Kambe's coupling scheme for a Heisenberg magnet on a graph of six sites and nine bonds

Site i has spin sᵢ and spin vector Sᵢ (ħ = 1). Find the lowest eigenvalue E₀, and the fields h at which the magnetization jumps when −hΣᵢ Sᵢᶻ is added, for
  (a) H = 2S₁·S₂ + S₁·S₃ + S₁·S₄ + S₁·S₅ + S₁·S₆ + S₂·S₃ + S₂·S₄ + S₂·S₅ + S₂·S₆, with all spins 1/2
  (b) H = −2S₁·S₂ + S₁·S₃ + S₁·S₄ + S₁·S₅ + S₁·S₆ + S₂·S₃ + S₂·S₄ + S₂·S₅ + S₂·S₆, with spin 3/2 on sites 1 and 2; 1/2 on sites 3, 4, 5 and 6
  (c) H = 2S₁·S₂ + S₁·S₃ + S₁·S₄ + S₁·S₅ + S₁·S₆ + S₂·S₃ + S₂·S₄ + S₂·S₅ + S₂·S₆, with all spins 1
  (d) H = S₁·S₂ + 3S₁·S₃ + 3S₁·S₄ + 3S₁·S₅ + 3S₁·S₆ + 3S₂·S₃ + 3S₂·S₄ + 3S₂·S₅ + 3S₂·S₆, with spin 5/2 on sites 1 and 2; 1/2 on sites 3, 4, 5 and 6

(a) Let A = S₁ + S₂, B = S₃ + S₄, C = S₅ + S₆, D = B + C, S = A + D. Then
  H = 2S₁·S₂ + A·D = (1/2)A² − (1/2)D² + (1/2)S² − 3/2.
These squares commute, a group of spin p has the square p(p + 1), and only the triangle rule ties their spins. For each spin of each group, keep the least sum of the terms within it, with the spins of its two parts that reach it:
  For A, spin 0 gives 0; 1 gives 1
  For B, spin 0 gives 0; 1 gives 0
  For C, spin 0 gives 0; 1 gives 0
  For D, spin 0 from (0, 0) gives 0; 1 from (0, 1) gives −1; 2 from (1, 1) gives −3
  For S, spin 0 from (0, 0) gives 0; 1 from (1, 2) gives 1 − 3 + 1 = −1; 2 from (0, 2) gives −3 + 3 = 0; 3 from (1, 2) gives 1 − 3 + 6 = 4

So E₀ = −1 − 3/2 = −5/2, at total spin 1. Minimizing each square separately would give −9/2, 80% too low. The slopes of the lower convex hull of the last line are the fields: the magnetization jumps to 2 at h = 1 and to 3 at h = 4.

(b) With the same groups,
  H = −2S₁·S₂ + A·D = −(3/2)A² − (1/2)D² + (1/2)S² + 15/2.
The least partial sums are
  For A, spin 0 gives 0; 1 gives −3; 2 gives −9; 3 gives −18
  For B, spin 0 gives 0; 1 gives 0
  For C, spin 0 gives 0; 1 gives 0
  For D, spin 0 from (0, 0) gives 0; 1 from (0, 1) gives −1; 2 from (1, 1) gives −3
  For S, spin 0 from (2, 2) gives −9 − 3 = −12; 1 from (3, 2) gives −18 − 3 + 1 = −20; 2 from (3, 2) gives −18 − 3 + 3 = −18; 3 from (3, 2) gives −18 − 3 + 6 = −15; 4 from (3, 2) gives −18 − 3 + 10 = −11; 5 from (3, 2) gives −18 − 3 + 15 = −6

So E₀ = −20 + 15/2 = −25/2, at total spin 1. Minimizing each square separately would give −27/2, 8.0% too low. The magnetization jumps to 2 at h = 2, to 3 at h = 3, to 4 at h = 4 and to 5 at h = 5.

(c) With the same groups,
  H = 2S₁·S₂ + A·D = (1/2)A² − (1/2)D² + (1/2)S² − 4.
The least partial sums are
  For A, spin 0 gives 0; 1 gives 1; 2 gives 3
  For B, spin 0 gives 0; 1 gives 0; 2 gives 0
  For C, spin 0 gives 0; 1 gives 0; 2 gives 0
  For D, spin 0 from (0, 0) gives 0; 1 from (0, 1) gives −1; 2 from (0, 2) gives −3; 3 from (1, 2) gives −6; 4 from (2, 2) gives −10
  For S, spin 0 from (0, 0) gives 0; 1 from (2, 3) gives 3 − 6 + 1 = −2; 2 from (2, 4) gives 3 − 10 + 3 = −4; 3 from (1, 4) gives 1 − 10 + 6 = −3; 4 from (0, 4) gives −10 + 10 = 0; 5 from (1, 4) gives 1 − 10 + 15 = 6; 6 from (2, 4) gives 3 − 10 + 21 = 14

So E₀ = −4 − 4 = −8, at total spin 2. Minimizing each square separately would give −14, 75% too low. The magnetization jumps to 3 at h = 1, to 4 at h = 3, to 5 at h = 6 and to 6 at h = 8.

(d) With the same groups,
  H = S₁·S₂ + 3A·D = −A² − (3/2)D² + (3/2)S² − 35/4.
The least partial sums are
  For A, spin 0 gives 0; 1 gives −2; 2 gives −6; 3 gives −12; 4 gives −20; 5 gives −30
  For B, spin 0 gives 0; 1 gives 0
  For C, spin 0 gives 0; 1 gives 0
  For D, spin 0 from (0, 0) gives 0; 1 from (0, 1) gives −3; 2 from (1, 1) gives −9
  For S, spin 0 from (2, 2) gives −6 − 9 = −15; 1 from (3, 2) gives −12 − 9 + 3 = −18; 2 from (4, 2) gives −20 − 9 + 9 = −20; 3 from (5, 2) gives −30 − 9 + 18 = −21; 4 from (5, 2) gives −30 − 9 + 30 = −9; 5 from (5, 2) gives −30 − 9 + 45 = 6; 6 from (5, 2) gives −30 − 9 + 63 = 24; 7 from (5, 2) gives −30 − 9 + 84 = 45

So E₀ = −21 − 35/4 = −119/4, at total spin 3. Minimizing each square separately would give −191/4, 61% too low. The magnetization jumps to 4 at h = 12, to 5 at h = 15, to 6 at h = 18 and to 7 at h = 21.